Density-matrix bounds for trans-hex-3-ene-1,5-diyne (C₆H₄) as it twists about C3–C4, (6e, 6o)

The model geometry is planar C2h, with these bond lengths in Å: C1–C2, C5–C6 1.20; C2–C3, C4–C5 1.40; C3–C4 1.34; C1–H1, C6–H4 1.05; C3–H2, C4–H3 1.08. Angles: C2–C1–H1 180°, C1–C2–C3 180°, C4–C5–C6 180°, C5–C6–H4 180°, C2–C3–C4 123°, H2–C3–C4 121°. Dihedral: C2–C3–C4–C5 180°. From there the two halves turn rigidly about C3–C4, until the dihedral C2–C3–C4–C5 is θ = 0°, 30°, 60°, 90°, 120°, 150° and 180°. At each point H is the Coulomb Hamiltonian of 6 electrons in the 6 natural orbitals of a ¹A CASSCF/6-31G solution, with 17 inner orbitals (9 a, 8 b) kept full. This finite model is defined by its integrals in double precision, and its lower bounds say nothing about the continuum.

Orbitals at 180° (C2 labels; main atomic weights):
1 (a): π(C–C); C2/C5 2p 43%, C3/C4 2p 29%
2 (b): π(C1–C2, C5–C6); C2/C5 2p 52%, C1/C6 2p 44%
3 (a): π(C3–C4); C3/C4 2p 65%, C1/C6 2p 29%
4 (b): π*(C3–C4); C3/C4 2p 62%, C1/C6 2p 30%
5 (a): π*(C1–C2, C5–C6); C2/C5 2p 52%, C1/C6 2p 43%
6 (b): π*(C–C); C2/C5 2p 41%, C3/C4 2p 34%

E(θ) is H's lowest singlet eigenvalue, in millihartree (mEh) from −229.303 hartree. The correlation energy will mean its depth below the restricted Hartree–Fock solution of H that is reached from Φ, the closed-shell determinant of these orbitals with most weight in that state. How do the lower bounds hold up along this path, and do MP2 or coupled cluster fall below them?

Energy bounds are rounded outwards (lower ones down, upper ones up), and MP2, CCSD and CCSD(T) energies towards E. The bounds' gaps, and the percentages that follow, come from the printed numbers.

⟨H⟩ is linear in the one- and two-electron density matrices (the moments), so its minimum under conditions that every state obeys is a lower bound, here certified in interval arithmetic. The minimizing moments are called the optimum. With annihilators a, occupations n = a†a and their total N, ⟨B†B⟩ ≥ 0 for any linear combination B of monomials aa (D), a†a† (Q) or a†a (G). For aaa (T1) or a†aa (T2), the three-electron terms cancel in ⟨B†B + BB†⟩ ≥ 0. The moments are spin-invariant, and obey the sum rules ⟨X(N − 6)⟩ = ⟨XS_z⟩ = 0 for X = 1 or a†a.

Full CI gives the trial state Ψ (¹A), which is numerically exact, so the gaps below are the lower bounds' own slack.
θ | natural occupations | weight of Φ | correlation energy | E ≤
0° | 1.95 1.94 1.88 0.13 0.06 0.05 | 0.89 | 81.1 | −79.427
30° | 1.95 1.94 1.86 0.15 0.06 0.05 | 0.88 | 83.4 | −62.620
60° | 1.94 1.94 1.74 0.27 0.06 0.05 | 0.82 | 93.8 | −17.365
90° | 1.93 1.93 1.00 1.00 0.07 0.07 | 0.45 | 153 | 19.513
120° | 1.94 1.94 1.74 0.27 0.06 0.05 | 0.82 | 93.8 | −18.280
150° | 1.95 1.94 1.86 0.15 0.06 0.05 | 0.88 | 83.4 | −64.129
180° | 1.95 1.94 1.88 0.13 0.06 0.05 | 0.89 | 81.3 | −81.198

Lower bounds, with each gap as a share of the correlation energy:
θ | DQ | DQG | DQG+T1 | DQG+T1+T2
0° | −305 (278%) | −83.73 (5.3%) | −80.006 (0.71%) | −79.472 (0.055%)
30° | −309 (295%) | −67.24 (5.5%) | −63.246 (0.75%) | −62.669 (0.059%)
60° | −318 (321%) | −23.03 (6.0%) | −18.109 (0.79%) | −17.423 (0.062%)
90° | −322 (223%) | 14.10 (3.5%) | 18.977 (0.35%) | 19.489 (0.016%)
120° | −329 (331%) | −23.74 (5.8%) | −18.953 (0.72%) | −18.332 (0.055%)
150° | −342 (333%) | −68.69 (5.5%) | −64.711 (0.70%) | −64.174 (0.054%)
180° | −348 (328%) | −85.50 (5.3%) | −81.751 (0.68%) | −81.241 (0.053%)
mean seconds | 0.02 | 0.05 | 0.09 | 0.4

Next is the DQG optimum, uncertified. An eigenvalue is the least value of a condition's mean square over B with coefficients of norm 1 (– if above −10⁻⁵).
θ | DQG gap | largest difference from Ψ's occupations | T1 eigenvalue | T2 eigenvalue | gap closed by T1
0° | 4.303 | 0.0058 | −0.0072 | −0.013 | 87%
30° | 4.62 | 0.0064 | −0.0076 | −0.013 | 86%
60° | 5.665 | 0.0053 | −0.0097 | −0.014 | 87%
90° | 5.413 | 0.0049 | −0.014 | −0.025 | 90%
120° | 5.46 | 0.0049 | −0.0098 | −0.014 | 88%
150° | 4.561 | 0.0062 | −0.0081 | −0.013 | 87%
180° | 4.302 | 0.0059 | −0.0079 | −0.012 | 87%

At 60°, where the DQG gap is largest in mEh, Ψ has the leading weights |222000⟩ 0.815, |220200⟩ 0.103, |211110⟩ 0.018 (digits are occupations of that point's natural orbitals, in order). The DQG optimum violates T1, for example on orbitals 1 [π(C–C)], 2 [π(C1–C2, C5–C6)], 4 [mixed], 5 [π*(C1–C2, C5–C6)] and 6 [π*(C–C)]. Take B₁ = a₅↑a₄↑a₁↑ and B₂ = a₆↑a₄↑a₂↑ (braces are anticommutators).
rounded mean of | Ψ | DQG
{B₁†, B₁} = n₁↑n₄↑n₅↑ + (1−n₁↑)(1−n₄↑)(1−n₅↑) = 1 − n₁↑ − n₄↑ − n₅↑ + n₁↑n₄↑ + n₁↑n₅↑ + n₄↑n₅↑ | 0.011 | 0.006
{B₂†, B₂} = n₂↑n₄↑n₆↑ + (1−n₂↑)(1−n₄↑)(1−n₆↑) | 0.013 | 0.005
{B₁†, B₂} = [n₄↑ + (1−n₄↑)]a†₁↑a†₅↑a₆↑a₂↑ = a†₁↑a†₅↑a₆↑a₂↑ | −0.011 | −0.010
In the last column the cross term's size exceeds the Cauchy–Schwarz limit √(0.006×0.005) = 0.005. For B = B₁ + B₂, ⟨B†B + BB†⟩ = 0.006 + 0.005 − 2×0.010 = −0.009, against 0.002 in Ψ. Alone, this 2×2 block gives E ≥ −22.82, closing 3.7% of the gap.

That optimum also violates T2, for example on orbitals 4 [mixed], 5 [π*(C1–C2, C5–C6)] and 6 [π*(C–C)]. Take B₁ = a†₅↓a₆↑a₄↑ and B₂ = a†₆↓a₅↑a₄↑.
rounded mean of | Ψ | DQG
{B₁†, B₁} = n₄↑(1−n₅↓)n₆↑ + (1−n₄↑)n₅↓(1−n₆↑) = n₅↓ − n₄↑n₅↓ + n₄↑n₆↑ − n₅↓n₆↑ | 0.013 | 0.010
{B₂†, B₂} = n₄↑n₅↑(1−n₆↓) + (1−n₄↑)(1−n₅↑)n₆↓ | 0.010 | 0.002
{B₁†, B₂} = −[n₄↑ + (1−n₄↑)]a†₆↑a†₆↓a₅↓a₅↑ = −a†₆↑a†₆↓a₅↓a₅↑ | −0.008 | −0.011
In the last column the cross term's size exceeds the Cauchy–Schwarz limit √(0.010×0.002) = 0.004. For B = B₁ + B₂, ⟨B†B + BB†⟩ = 0.010 + 0.002 − 2×0.011 = −0.010, against 0.007 in Ψ. Alone, this 2×2 block gives E ≥ −22.92, closing 1.9% of the gap.

At 90°, Ψ has the leading weights |222000⟩ 0.452, |220200⟩ 0.451, |211110⟩ 0.029. The DQG optimum violates T2, for example on orbitals 3 [nonbonding] and 5, 6 [π*(C–C)]. Take B₁ = a†₆↓a₅↑a₃↑ and B₂ = a†₅↓a₆↑a₃↑.
rounded mean of | Ψ | DQG
{B₁†, B₁} = n₃↑n₅↑(1−n₆↓) + (1−n₃↑)(1−n₅↑)n₆↓ = n₆↓ + n₃↑n₅↑ − n₃↑n₆↓ − n₅↑n₆↓ | 0.014 | 0.009
{B₂†, B₂} = n₃↑(1−n₅↓)n₆↑ + (1−n₃↑)n₅↓(1−n₆↑) | 0.014 | 0.003
{B₁†, B₂} = −[n₃↑ + (1−n₃↑)]a†₅↑a†₅↓a₆↓a₆↑ = −a†₅↑a†₅↓a₆↓a₆↑ | −0.008 | −0.013
In the last column the cross term's size exceeds the Cauchy–Schwarz limit √(0.009×0.003) = 0.005. For B = B₁ + B₂, ⟨B†B + BB†⟩ = 0.009 + 0.003 − 2×0.013 = −0.014, against 0.012 in Ψ. Alone, this 2×2 block, the better of two tried, gives E ≥ 14.28, closing 3.3% of the gap.

At 180°, Ψ has the leading weights |222000⟩ 0.887, |220200⟩ 0.036, |121101⟩ 0.015. The DQG optimum violates T1, for example on orbitals 1 [π(C–C)], 2 [π(C1–C2, C5–C6)], 3 [π(C3–C4)], 5 [π*(C1–C2, C5–C6)] and 6 [π*(C–C)]. Take B₁ = a₅↑a₃↑a₁↑ and B₂ = a₆↑a₃↑a₂↑.
rounded mean of | Ψ | DQG
{B₁†, B₁} = n₁↑n₃↑n₅↑ + (1−n₁↑)(1−n₃↑)(1−n₅↑) = 1 − n₁↑ − n₃↑ − n₅↑ + n₁↑n₃↑ + n₁↑n₅↑ + n₃↑n₅↑ | 0.0124 | 0.0093
{B₂†, B₂} = n₂↑n₃↑n₆↑ + (1−n₂↑)(1−n₃↑)(1−n₆↑) | 0.0078 | 0.0029
{B₁†, B₂} = [n₃↑ + (1−n₃↑)]a†₁↑a†₅↑a₆↑a₂↑ = a†₁↑a†₅↑a₆↑a₂↑ | −0.0086 | −0.0089
In the last column the cross term's size exceeds the Cauchy–Schwarz limit √(0.0093×0.0029) = 0.0052. For B = B₁ + B₂, ⟨B†B + BB†⟩ = 0.0093 + 0.0029 − 2×0.0089 = −0.0056, against 0.0030 in Ψ. Alone, this 2×2 block gives E ≥ −85.45, closing 1.2% of the gap.

That optimum also violates T2, for example on orbitals 4 [π*(C3–C4)], 5 [π*(C1–C2, C5–C6)] and 6 [π*(C–C)]. Take B₁ = a†₅↓a₆↑a₄↑ and B₂ = a†₆↓a₅↑a₄↑.
rounded mean of | Ψ | DQG
{B₁†, B₁} = n₄↑(1−n₅↓)n₆↑ + (1−n₄↑)n₅↓(1−n₆↑) = n₅↓ − n₄↑n₅↓ + n₄↑n₆↑ − n₅↓n₆↑ | 0.0130 | 0.0099
{B₂†, B₂} = n₄↑n₅↑(1−n₆↓) + (1−n₄↑)(1−n₅↑)n₆↓ | 0.0073 | 0.0028
{B₁†, B₂} = −[n₄↑ + (1−n₄↑)]a†₆↑a†₆↓a₅↓a₅↑ = −a†₆↑a†₆↓a₅↓a₅↑ | −0.0069 | −0.0076
In the last column the cross term's size exceeds the Cauchy–Schwarz limit √(0.0099×0.0028) = 0.0053. For B = B₁ + B₂, ⟨B†B + BB†⟩ = 0.0099 + 0.0028 − 2×0.0076 = −0.0025, against 0.0065 in Ψ. Alone, this 2×2 block gives E ≥ −85.48, closing 0.5% of the gap.

MP2, CCSD (iterated from the CISD amplitudes) and CCSD(T) are floating-point values for the same H, on the restricted Hartree–Fock solution that Φ relaxes to. A value below a lower bound is marked with the first rung that shows it. Unmarked values lie above E.
θ | HOMO–LUMO gap (hartree) | MP2 | CCSD | CCSD(T)
0° | 0.44 | −43.0 | −79.08 | −79.349
30° | 0.42 | −24.2 | −62.27 | −62.570
60° | 0.35 | 31.0 | −17.170 | −17.62 < DQG+T1+T2
90° | 0.24 | 124.0 | 16.9 < DQG+T1 | 14.4 < DQG+T1
120° | 0.35 | 30.2 | −18.099 | −18.54 < DQG+T1+T2
150° | 0.42 | −25.6 | −63.79 | −64.083
180° | 0.44 | −44.6 | −80.85 | −81.122
CCSD(T) is below this H's exact energy at 60°, 90° and 120°, at 90° by at least 19.489 − 14.4 = 5.089 mEh (3.3% of the correlation energy). CCSD is below this H's exact energy at 90°, by at least 19.489 − 16.9 = 2.589 mEh (1.7% of the correlation energy).

One point's lower bound and another's upper bound enclose E(90°) − E(180°), which the trial energies put at 100.711.
conditions | at least | at most | width over that
DQG | 14.10 − (−81.198) = 95.298 | 19.513 − (−85.50) = 105.013 | 9.6%
DQG+T1 | 18.977 − (−81.198) = 100.175 | 19.513 − (−81.751) = 101.264 | 1.1%
DQG+T1+T2 | 19.489 − (−81.198) = 100.687 | 19.513 − (−81.241) = 100.754 | 0.067%
DQG+T1 proves that 180° is the lowest of these points in this orbital space, whereas DQG cannot rule out 0°.